Quantum free energy of scalar vibrations on the prismatic pentagonal lattice with two types of bond at T = 1/10

The infinite prismatic pentagonal lattice has sites A, B and C in each cell (r₁,r₂). With a bare letter meaning cell 0, the bonds of type 1 are the translates of A–B, A–B(−1,0), A–C(0,−1) and B–C; those of type 2 are the translates of C–C(1,0). Each site has one displacement u, with mass 1 on A, B and 2 on C. Bonds have energy ½κ(u − u′)², with κ = 3 on type 1 and 1 on type 2. With ħ and Boltzmann's constant 1, bound W, the excess of the quantum over the classical free energy per mode.

Bounds are rounded outwards (lower ones down, upper ones up), and the gaps between them come from the printed numbers.

W is the mean of g = T ln(sinh y/y), y = 5√x, over the eigenvalues x = ω² of D, the matrix of force constants with each row divided by the mass of its site. As a sum of T ln(1 + x/ν²) over Matsubara frequencies ν, g(x) has derivatives of alternating sign. The absolute entries of D map the site weights (3, 3, 1) to (48, 48, 14), at most 16 times as much, so x ≤ 16.

Each of the two sites A and B has one spring of 3 to mass 2 and two springs of 3 to mass 1, so Dᵢᵢ = 9 and (D²)ᵢᵢ = 9² + 9/2 + 2×9 = 207/2.
Site C has two springs of 3 to mass 1 and two springs of 1 to mass 2, so Dᵢᵢ = 4 and (D²)ᵢᵢ = 4² + 2×9/2 + 2×1/4 = 51/2.

For k = 0, 1, …, the moments mₖ = ⟨xᵏ⟩ begin 1, 22/3, 155/2, 2851/3, 300083/24, 170939, 38280299/16, 272143051/8. The means of (16 − x)xᵏ begin 26/3, 239/6, 869/3, 21615/8, 87349/3, 5480085/16.

A Gauss, Radau or Lobatto rule replaces the spectrum by a few weighted nodes with the same moments up to order K, fixing none, one or both ends of x's range as nodes. The others are the roots of a polynomial that is orthogonal under the weight which vanishes at those ends. The rule integrates a Hermite interpolant of g, whose remainder has one sign, so rules with a node at 0 give lower bounds and the others upper bounds.
K = 1: Lobatto gives (13/24) g(0) + (11/24) g(16), so W ≥ 0.747.
   Gauss gives g(22/3), so W ≤ 1.025.
K = 2: Radau gives (427/1395) g(0) + (968/1395) g(465/44), so W ≥ 0.886.
   Radau gives 0.7600 g(239/52) + (427/1779) g(16) ≈ 0.582 + 0.392, so W ≤ 0.974.
K = 3: Lobatto gives 0.1993 g(0) + 0.6276 g(1738/239) + 0.1731 g(16) ≈ 0 + 0.639 + 0.282, so W ≥ 0.921.
   Gauss, from the roots of 854x² − 13752x + 34663, gives 0.57294 g(3.1283) + 0.42706 g(12.975) ≈ 0.3421 + 0.6161, so W ≤ 0.959.
K = 4: Radau, from the roots of 138652x² − 2597932x + 9487379, gives 0.1245 g(0) + 0.5365 g(4.970) + 0.3390 g(13.77) ≈ 0 + 0.431 + 0.506, so W ≥ 0.937.
   Radau, from the roots of 133020x² − 1710412x + 3415379, gives 0.46871 g(2.472) + 0.41434 g(10.39) + 0.11695 g(16) ≈ 0.239 + 0.524 + 0.191, so W ≤ 0.954.

Gaps are relative to the last row's midpoint, W ≈ 0.949, and some odd K are skipped.
K | W ≥ | W ≤ | gap/W
5 | 0.9428 | 0.9514 | 0.91%
6 | 0.9459 | 0.9505 | 0.48%
7 | 0.9470 | 0.9498 | 0.30%
8 | 0.9478 | 0.9495 | 0.18%
10 | 0.94838 | 0.94902 | 0.067%
12 | 0.94862 | 0.94889 | 0.028%
14 | 0.94871 | 0.94883 | 0.013%
16 | 0.948747 | 0.948801 | 0.0057%
18 | 0.948765 | 0.948790 | 0.0026%
20 | 0.948772 | 0.948785 | 0.0014%
These rules and 20 exact moments took 0.2 s. The Wigner–Kirkwood series begins with about 3.056 − 26.91 + 523.8 − 12921 ≈ −12421, with growing terms. Over a range of T, K = 8 gives:
T | W ≥ | W ≤
2/5 | 0.555775 | 0.555779
1/5 | 0.77381 | 0.77406
1/10 | 0.9478 | 0.9495
1/20 | 1.0680 | 1.0717
1/40 | 1.1447 | 1.1501

The derivatives of √x and ln x alternate too, so the K = 20 rules put the zero-point energy per mode at 1.26073 ≤ ⟨ω⟩/2 ≤ 1.26149. For the classical free energy T⟨ln(ω/T)⟩ they give only the upper bound 0.3127, since the lower rule has a node at ω = 0.